Weighted clusters for the spin-1/2 ring-exchange model on a bond-depleted face-centred cubic lattice, J = (1, 1, 0.3), K = 0.2

Spins 1/2 sit on an infinite face-centred cubic lattice with 1/6 of its bonds removed. Its 3D cell has three sites (A1, A2, B), and A2(−1,0,0) is A2 shifted by (−1,0,0) cells. Each cell's 15 bonds form three symmetry classes:
class 1, J₁ = 1: A1–A2, A1–A2(−1,0,0), A1–A2(−1,1,0) (making sheets)
class 2, J₂ = 1: A1–B(0,0,−1), A1–B(−1,0,−1), A1–B(0,−1,−1), A2–B, A2–B(0,−1,0), A2–B(1,−1,0) (making sheets)
class 3, J₃ = 0.3: A1–A1(1,0,0), A1–A1(0,1,0), A1–A1(1,−1,0), A2–A2(1,0,0), A2–A2(0,1,0), A2–A2(1,−1,0) (making sheets)
H = Σ J Sᵢ·Sⱼ + K Σ R counts each bond once, with K = 0.2 and ħ = 1. Each cell has a term R on the rings A1–B(−1,0,−1)–A2(−1,0,−1)–B(0,−1,−1), A1–B(−1,0,−1)–A2(−1,1,−1)–B(0,0,−1) and A1–B(0,−1,−1)–A2(0,0,−1)–B(0,0,−1). It is the cyclic permutation of the four spins plus its inverse. Bound the ground-state energy per site, e.

Bounds are rounded outwards (lower ones down, upper ones up). Unless stated otherwise, gaps and percentages come from the printed numbers.

Let c₁, c₂, c₃ be the means of ⟨S·S⟩ over each class and r that of ⟨R⟩ over the rings. Then e = c₁ + 2c₂ + 0.6 c₃ + 0.2 r. One bond has S·S = −3/4, 1/4 at total spin 0, 1, with levels −0.75, 0.25 in classes 1 and 2; −0.225, 0.075 in class 3. R lies between −2 and 2. Term by term, e ≥ −3 × 0.75 − 2 × 0.225 − 0.4 = −3.1000.

Any state bounds e from above. These repeat a unit along the given cell vectors, perhaps with commuting or disjoint gates on top, so that interval arithmetic can evaluate them on the infinite lattice.
optimized unit | repeated by | e ≤
six unentangled spins | (1,0,0) (0,1,0) (0,0,2) | −0.6 + 10⁻⁶
one 6-site cluster | (1,0,0) (0,1,0) (0,0,2) | −0.6538
one 6-site cluster joined by two 3-site gates | (1,0,0) (0,1,0) (0,0,2) | −0.6905

For Anderson's cluster bound, spread one cell's total couplings, 3 for c₁, 6 for c₂, 1.8 for c₃ and 0.6 for r, over the matching terms in a cluster, to make an operator W. Averaged over its symmetry copies, ⟨W⟩ = 3e in the ground state, so e ≥ λ/3 for its lowest eigenvalue λ. The weights can be tuned, and other terms added with weights that cancel over equivalent places, since neither changes that average. These are five of 33 clusters tried with tuned weights, each the best trade-off of bound and simplicity in its size range, except III, picked as a weaker contrast:
I, A1 with six of its twelve neighbours and three further sites: A1, A2, A2(−1,0,0), A2(−1,1,0), B(0,0,−1), B(−1,0,−1), B(0,−1,−1), A2(0,0,−1), A2(−1,0,−1), A2(−1,1,−1)
II, A1 with six of its twelve neighbours and four further sites: A1, B(0,0,−1), B(−1,0,−1), B(0,−1,−1), A2(0,0,−1), A2(−1,0,−1), A2(−1,1,−1), A1(0,0,−1), A2, A2(−1,0,0), A2(−1,1,0)
III, a class-2 square with eight of its 20 neighbours: A1, B(0,0,−1), A2(0,0,−1), B(0,−1,−1), A1(1,0,0), A1(1,−1,0), A2(−1,0,−1), A2(−1,1,−1), A2(−1,0,0), A1(1,0,−1), A2(−1,1,0), A1(1,−1,−1)
IV, a class-2 bond with eleven of its 14 neighbours: A1, B(0,0,−1), A2(−1,0,0), A1(1,0,0), A1(0,1,0), A2, A2(−1,1,0), A1(1,−1,0), A1(−1,1,0), B(−1,0,−1), B(0,−1,−1), A2(0,0,−1), A2(−1,1,−1)
V, a class-2 square with twelve of its 20 neighbours: A1, B(0,0,−1), A2(0,0,−1), B(0,−1,−1), B(−1,0,−1), B(1,−1,−1), A2, A1(0,0,−1), A1(1,0,0), A1(1,−1,0), A2(−1,0,−1), A2(−1,1,−1), A2(−1,0,0), A1(1,0,−1), A2(−1,1,0), A1(1,−1,−1)

The table has certified lower bounds on e, with the number of free weights in brackets. The gap is from a row's best bound to the best trial state's energy, relative to 0.7405, that state's depth below the infinite-temperature energy 0.05.
cluster | sites | bonds by class | equal weights | tuned weights | added pair terms | added four-site terms | gap | seconds
I | 10 | 3+9+6 | −1.0421 | −0.9023 (2) | none free | none free | 29% | 0.1
II | 11 | 6+9+6 | −1.0403 | −0.8905 (3) | −0.8885 (5) | −0.8835 (16) | 26% | 0.5
III | 12 | 4+8+8 | −1.1831 | −1.0763 (3) | −1.0310 (5) | −0.9947 (23) | 41% | 1
IV | 13 | 7+11+11 | −1.1118 | −0.9187 (14) | −0.8928 (26) | not run | 27% | 4
V | 16 | 10+14+12 | −0.9661 | −0.8575 (9) | −0.8458 (20) | not run | 21% | 28
On V, tuned weights close 39% of the gap from −0.9661 and added pair terms 4.2%. The 11 sites of II beat the 12 of III by 0.1112.

Number the sites of V from 1 to 16. Each row's terms share its weight evenly.
for | terms | equal weight | mean in a ground state of that W | tuned weight
c₁ | 1–7, 3–8 | 0.6 | −0.160 | 1
c₁ | 1–13, 1–15, 3–14, 3–16 | 1.2 | −0.210 | 1.869
c₁ | 7–9, 7–10, 8–11, 8–12 | 1.2 | −0.349 | 0.131
c₂ | 1–2, 1–4, 2–3, 3–4 | 12/7 | −0.194 | 3.562
c₂ | 1–5, 3–6 | 6/7 | −0.132 | 1.068
c₂ | 2–9, 2–12, 4–10, 4–11 | 12/7 | −0.313 | 0.938
c₂ | 5–11, 5–12, 6–9, 6–10 | 12/7 | −0.405 | 0.432
c₃ | 1–9, 1–10, 3–11, 3–12 | 0.6 | 0.054 | 0.713
c₃ | 7–13, 7–15, 8–14, 8–16 | 0.6 | −0.140 | 0.619
c₃ | 9–10, 11–12 | 0.3 | 0.189 | 0.201
c₃ | 13–15, 14–16 | 0.3 | −0.250 | 0.267
r | 1–4–3–2 | 0.12 | −0.699 | 0.209
r | 1–5–11–4, 1–5–12–2, 9–2–3–6, 10–4–3–6 | 0.48 | −0.630 | 0.391
Equal weights let c₂ be −0.405 on 5–11 but −0.132 on the equivalent 1–5. Tuning gives these two terms the weights 0.11 and 0.53, and both means become −0.291 in a mixture of the tuned W's lowest states. For total Sᶻ = 0, 1, 2, 3, 4, W's lowest levels are −2.5724, −2.5724, −2.5724, −2.5649, −2.5414, and no other sector goes below the least of them. With these rounded weights, interval Cholesky factorization proves W ≥ −2.5725, so e ≥ −0.8575.

That optimum still tells apart operators that the lattice makes equivalent. Added terms equalize the sets (a), (b) and (c) in turn, each the best of up to four tried, using five of the eleven further free weights.
set | added terms | mean just before its turn | weight
(a) | S·S on 2–7, 2–8, 4–7, 4–8 | 0.194 | 0.006
(a) | S·S on 2–14, 2–15, 4–13, 4–16 | 0.161 | −0.382
(a) | S·S on 5–8, 6–7 | 0.204 | 0.027
(a) | S·S on 5–13, 5–15, 6–14, 6–16 | 0.186 | 0.349
(b) | S·S on 1–3 | 0.163 | −0.394
(b) | S·S on 1–11, 1–12, 3–9, 3–10 | 0.196 | 0.394
(c) | S·S on 2–13, 2–16, 4–14, 4–15 | 0.156 | −0.199
(c) | S·S on 5–7, 6–8 | 0.193 | 0.199
The 13 earlier weights are now 1.017, 1.821, 0.162, 3.288, 1.217, 1.036, 0.459, 0.883, 0.512, 0.108, 0.297, 0.201, 0.399. With this rounding, W ≥ −2.5527, so e ≥ −0.8509, a gain of 0.0066. With unrounded weights, the three steps bring 34%, 44% and 22% of the gain. The table's −0.8458 comes from a separate certificate, with all 20 free weights tuned to seven decimals.

The best lower bound is the table's entry for V with added pair terms, whose certificate isn't printed. So −0.8458 ≤ e ≤ −0.6905, which is 0.0905 to 0.2458 below the unentangled state's −0.6.
uncertified mean | optimum of cluster V | best trial state | difference × coefficient in e
c₁ | −0.2677 | −0.2429 | 0.0248
c₂ | −0.2809 | −0.2852 | −0.0086
c₃ | 0.1129 | 0.2172 | 0.0626
r | −0.4194 | −0.0382 | 0.0762
The last column adds up to 0.1550, which differs from cluster V's gap of 0.1553 owing to rounding.

Retuning cluster II, without added terms, at other values of K gives these bounds, beside its uncertified means:
K | e ≥ | c₁ | c₂ | c₃ | r
−0.4 | −1.2308 | −0.12 | −0.37 | 0.11 | 1.08
−0.2 | −1.0281 | −0.17 | −0.37 | 0.11 | 0.92
0 | −0.8829 | −0.25 | −0.35 | 0.12 | 0.45
0.4 | −1.1101 | −0.15 | −0.20 | 0.03 | −1.45
0.6 | −1.4152 | −0.11 | −0.18 | −0.01 | −1.57
1 | −2.0580 | −0.08 | −0.16 | −0.04 | −1.63
Used as a trial state at another K, the original ground state has energy e + (r)(K − 0.2), which can't be below that row's bound. Since e ≤ −0.6905, K = 1 gives r ≥ (−2.0580 + 0.6905)/0.8 ≥ −1.710 and K = −0.2 gives r ≤ (−1.0281 + 0.6905)/(−0.4) ≤ 0.844.